Josephson array at offset charge 1/2 on the honeycomb lattice: moment bootstrap

On the infinite honeycomb lattice, each site has a phase θ and an integer charge n = −i∂/∂θ. A site has 3 neighbours. With ν = n − 1/2 and θ_ij = θ_i − θ_j,
H = ½ Σ ν_i² + (1/6) Σ_⟨ij⟩ ν_i ν_j − (2/3) Σ_⟨ij⟩ cos θ_ij.
Bound the ground-state energy per site, e.

Bounds and proved ranges are rounded outwards (lower ends down, upper ends up). Gaps come from the rounded bounds.

A first lower bound is an uncertainty relation. Let C + iS = (2/3) Σ_j exp i(θ − θ_j) around a site, so that C² + S² ≤ 4. For A = ν − i(2/3)S, A†A ≥ 0 reads ν² ≥ (2/3)C − (4/9)S². Using 2ν_i ν_j ≥ −ν_i² − ν_j², a site's energy is at least ¼ν² − ½C ≥ (1/9)C² − (1/3)C − 4/9, so e ≥ −25/36. Using instead ν² ≥ 1/4 and C ≤ 2 gives −15/16.

Trial states give the upper bounds −0.359 from a mean-field product with ⟨n⟩ = 0.50 and |⟨exp iθ⟩| = 0.80; −0.389 from a product of clusters of 4 sites.

The bootstrap works with the moments of a large periodic lattice's ground state, which stays a ground state when averaged over the space group, complex conjugation, the global phase and (θ, ν) → (−θ, −ν). Let 1 be a neighbour of site 0, and average over the choices. Products are Weyl-ordered. Then
e = ½⟨ν²⟩ + ¼⟨ν₀ν₁⟩ − ⟨cos(θ₀ − θ₁)⟩.
Minimizing this under constraints that the ground state obeys gives a lower bound. For any operators O, the matrix ⟨O†O′⟩ is positive (positivity), and ⟨[H, O]⟩ = 0 (stationarity). As no O can lower the energy, the matrix G(O, O′) = ½⟨O†[H, O′] + O′†[H, O]⟩ is positive too (stability). For example,
G(ν, ν) = ⟨cos(θ₀ − θ₁)⟩
G(exp(iθ), exp(iθ)) = 1/2

The first rung is positivity for the operators 1, ν₀, and ν_j and exp ±iθ_0j for the 3 neighbours j of site 0. Later rungs add stationarity and stability, which grow with the moments in use, and these groups of operators (not counting any that the first rung has):
phases (19 operators): exp iθ within three steps
far (51 operators): ν and exp iθ_ij on bonds with an end within two steps
two-step (18 operators): exp iθ_ik for two-step paths ijk that contain site 0
doubles (36 operators): exp 2iθ_ij on bonds with an end within one step, and exp ±i(θ_ji + θ_jk) for paths ijk that contain site 0
kicks (56 operators): exp iθ_i times 1, ν_i, ν_j or exp iθ_ij on the same bonds
currents (36 operators): ν_i exp ±iθ_ij there
integers: ⟨O†N(N − 1)O′⟩ is positive for phase factors O, as N = n₀ or n₀ + n_j is a whole number
Each dual certificate is checked in interval arithmetic. Its residual is controlled by a priori bounds from ⟨ν²⟩ ≤ 4.8, which holds because e is at most the energy of n = 0.

Each row keeps the earlier constraints. Where there was a choice, the first column shows the gap that each candidate would leave, and the best was taken. Gaps to −0.389 are relative to the best trial state's gain over the state n = 0, which is 3/16 + 0.389 ≈ 0.577.
gap if added | added | moments | largest matrix | e ≥ | gap | seconds (other candidates excluded)
– | first rung | 7 | 11 | −0.552 | 28% | 0.02
phases 28%, far 22%, two-step 23%, doubles 18%, kicks 14%, currents 16%, integers 28%, stationarity 28%, stability 28% | kicks | 76 | 56 | −0.471 | 14% | 0.06
phases 14%, far 13%, two-step 14%, doubles 14%, currents 14%, integers 14%, stationarity 14%, stability 14% | far | 111 | 62 | −0.462 | 13% | 0.1
phases 12%, two-step 12%, doubles 12%, currents 12%, integers 13%, stationarity 12%, stability 12% | currents | 164 | 98 | −0.458 | 12% | 0.3
phases 12%, two-step 12%, doubles 10%, integers 12%, stationarity 12%, stability 11% | doubles | 248 | 134 | −0.447 | 10% | 0.5
phases 10%, two-step 9.9%, integers 10%, stationarity 9.9%, stability 9.9% | two-step | 303 | 152 | −0.446 | 9.9% | 1
phases 9.9%, integers 9.9%, stationarity 9.9%, stability 9.9% | stationarity | 303 | 152 | −0.446 | 9.9% | 1
phases 9.9%, integers 9.9%, stability 9.4% | stability | 1999 | 152 | −0.443 | 9.4% | 16
phases 9.4%, integers 9.4% | phases | 2079 | 152 | −0.443 | 9.4% | 17
– | integers | 2248 | 152 | −0.443 | 9.4% | 19
The last rung has 78 stationarity equations. Its gap is 11% without far, 11% without doubles, 10% without currents, 9.9% without stationarity, 9.9% without stability and still 9.4% without any one of two-step, kicks, phases or integers.

Some optimal moments of the first and last rungs follow. They are uncertified, and quantities at an optimum use their unrounded values. Extremizing a moment on the last rung, with the energy held below the best trial state's, proves a range for it. A dash marks a first-rung moment that isn't in e, or a range that wasn't calculated.
moment | first rung | last rung | proved range
⟨ν²⟩ | 0.41 | 0.59 | 0.47 to 0.76
⟨cos(θ₀ − θ₁)⟩ | 0.72 | 0.70 | 0.59 to 0.73
⟨ν₀ν₁⟩ | −0.14 | −0.17 | −0.31 to −0.09
⟨cos(2θ₀ − 2θ₁)⟩ | – | 0.230 | –
In all, −0.443 ≤ e ≤ −0.389. Fitted to the last rung's moments, the operator A ≈ ν₀ − 0.65i Σ_j sin θ_0j + 0.13i Σ_j sin 2θ_0j has ⟨A†A⟩ = 0.011 before rounding, against 0.59 for its first term alone, so its square is a nearly tight constraint.

With kicks, far, currents, doubles and two-step added, at other Josephson couplings:
factor | e ≥ | trial state's e | ⟨ν²⟩
1/4 | −0.032 | 0.032 | −0.01 to 0.47
1/2 | −0.139 | −0.087 | 0.06 to 0.65
2 | −1.182 | −1.101 | 0.49 to 1.46
4 | −2.82 | −2.71 | 0.80 to 2.09